Bending LiHeH⁵⁺

In shape I: Nuclei 1–3, of charges 2, 3, 1, are fixed in the xy plane with R₁₂ = 2.2, R₂₃ = 3.3 and an angle of 60° at 2, which the x axis bisects. The angle opens to 90° in II, 120° in III, 150° in IV and 170° in V. An electron in ℝ³ has H = −½Δ − Σ Zᵢ/rᵢ in atomic units, Zᵢ being the 3 charges and rᵢ its distances to them. How do I, II, III, IV and V rank by the ground energy E, and by E + U with the nuclear repulsion U?

Bounds are rounded outwards (lower ones down, upper ones up). Differences come from the printed bounds.

First, each one's point group, its repulsion, and the upper bound from an atomic orbital exp(−Zᵢrᵢ) on the best site:
I (Cs): U = 6/2.2 + 2/√8.47 + 3/3.3 is in [4.32357, 4.32358]. Site 2 feels the potential 2/2.2 + 1/3.3 ≈ 1.21, and gives E ≤ −5.71.
II (Cs): U = 6/2.2 + 3/3.3 + 2/√15.73 is in [4.14063, 4.14064]. Site 2 is as in I.
III (Cs): U = 6/2.2 + 3/3.3 + 2/√22.99 is in [4.05348, 4.05349]. Site 2 is as in I.
IV (Cs): U = 6/2.2 + 3/3.3 + 2/5.320215 is in [4.01228, 4.01229]. Site 2 is as in I.
V (Cs): U = 6/2.2 + 3/3.3 + 2/5.479910 is in [4.00133, 4.00134]. Site 2 is as in I.

By Lieb's monotonicity theorem, E can't fall if none of the 3 distances shrinks.
E(I) ≤ E(II): going from one to the other stretches R₁₃ from 2.91 to 3.97.
E(II) ≤ E(III): going from one to the other stretches R₁₃ from 3.97 to 4.79.
E(III) ≤ E(IV): going from one to the other stretches R₁₃ from 4.79 to 5.32.
E(IV) ≤ E(V): going from one to the other stretches R₁₃ from 5.32 to 5.48.

Write E = −k²/2. Relative to −½Δ + k²/2, each k/rᵢ has the eigenvalue 1/n on the nth shell of Sturmians (hydrogen orbitals with exponent k) about its site. Raising these to 1/(N+1) past shell N can only strengthen the attraction, and dropping them only weaken it, so finite matrices enclose E (Birman–Schwinger). The table has these enclosures, and how many of the 10 pairs they order.
N | I | II | III | IV | V | by E | by E+U | time
2 | [−8.01, −4.51] | [−8.01, −4.51] | [−8.01, −4.51] | [−8.01, −4.51] | [−8.01, −4.51] | 0 | 0 | 0.1 s
4 | [−6.52, −4.84] | [−6.52, −4.84] | [−6.52, −4.84] | [−6.52, −4.84] | [−6.52, −4.84] | 0 | 0 | 0.1 s
6 | [−6.06, −5.26] | [−6.06, −5.25] | [−6.06, −5.25] | [−6.06, −5.24] | [−6.06, −5.24] | 0 | 0 | 0.2 s
8 | [−5.89, −5.47] | [−5.89, −5.47] | [−5.89, −5.47] | [−5.89, −5.47] | [−5.89, −5.47] | 0 | 0 | 0.5 s
12 | [−5.79, −5.62] | [−5.79, −5.62] | [−5.79, −5.62] | [−5.79, −5.62] | [−5.79, −5.62] | 0 | 4 | 4.9 s

N = 12 leaves open II/III, II/IV, II/V, III/IV, III/V, IV/V in E + U. The ground state is invariant under its point group, and the same shells give a floor ρ under the second invariant level. So an invariant Gaussian trial function with variance σ² has Temple's E ≥ ⟨H⟩ − σ²/(ρ − ⟨H⟩).
II: 246 functions (3.8 s) give E ≤ ⟨H⟩ ≤ −5.718182 and σ² ≤ 0.000475; with ρ = −3.68, E(II) ≥ −5.718182 − 0.000475/2.038182 ≥ −5.71842.
III: 246 functions (3.5 s) give E ≤ ⟨H⟩ ≤ −5.717084 and σ² ≤ 0.000469; with ρ = −3.64, E(III) ≥ −5.717084 − 0.000469/2.077084 ≥ −5.71731.
IV: 246 functions (3.6 s) give E ≤ ⟨H⟩ ≤ −5.716350 and σ² ≤ 0.000468; with ρ = −3.63, E(IV) ≥ −5.716350 − 0.000468/2.08635 ≥ −5.71658.
V: 246 functions (3.6 s) give E ≤ ⟨H⟩ ≤ −5.716122 and σ² ≤ 0.000470; with ρ = −3.62, E(V) ≥ −5.716122 − 0.000470/2.096122 ≥ −5.71635.

With the best bounds above, the differences in E are II − I in [0.000, 0.072] (0 by Lieb), III − II in [0.00087, 0.00134], IV − III in [0.00050, 0.00096] and V − IV in [0.00000, 0.00046] (0 by Lieb). So I ≤ II < III < IV ≤ V. The differences in E + U are IV − V in [0.01048, 0.01096], III − IV in [0.04023, 0.04071], II − III in [0.08580, 0.08629] and I − II in [0.111, 0.183]. So V < IV < III < II < I.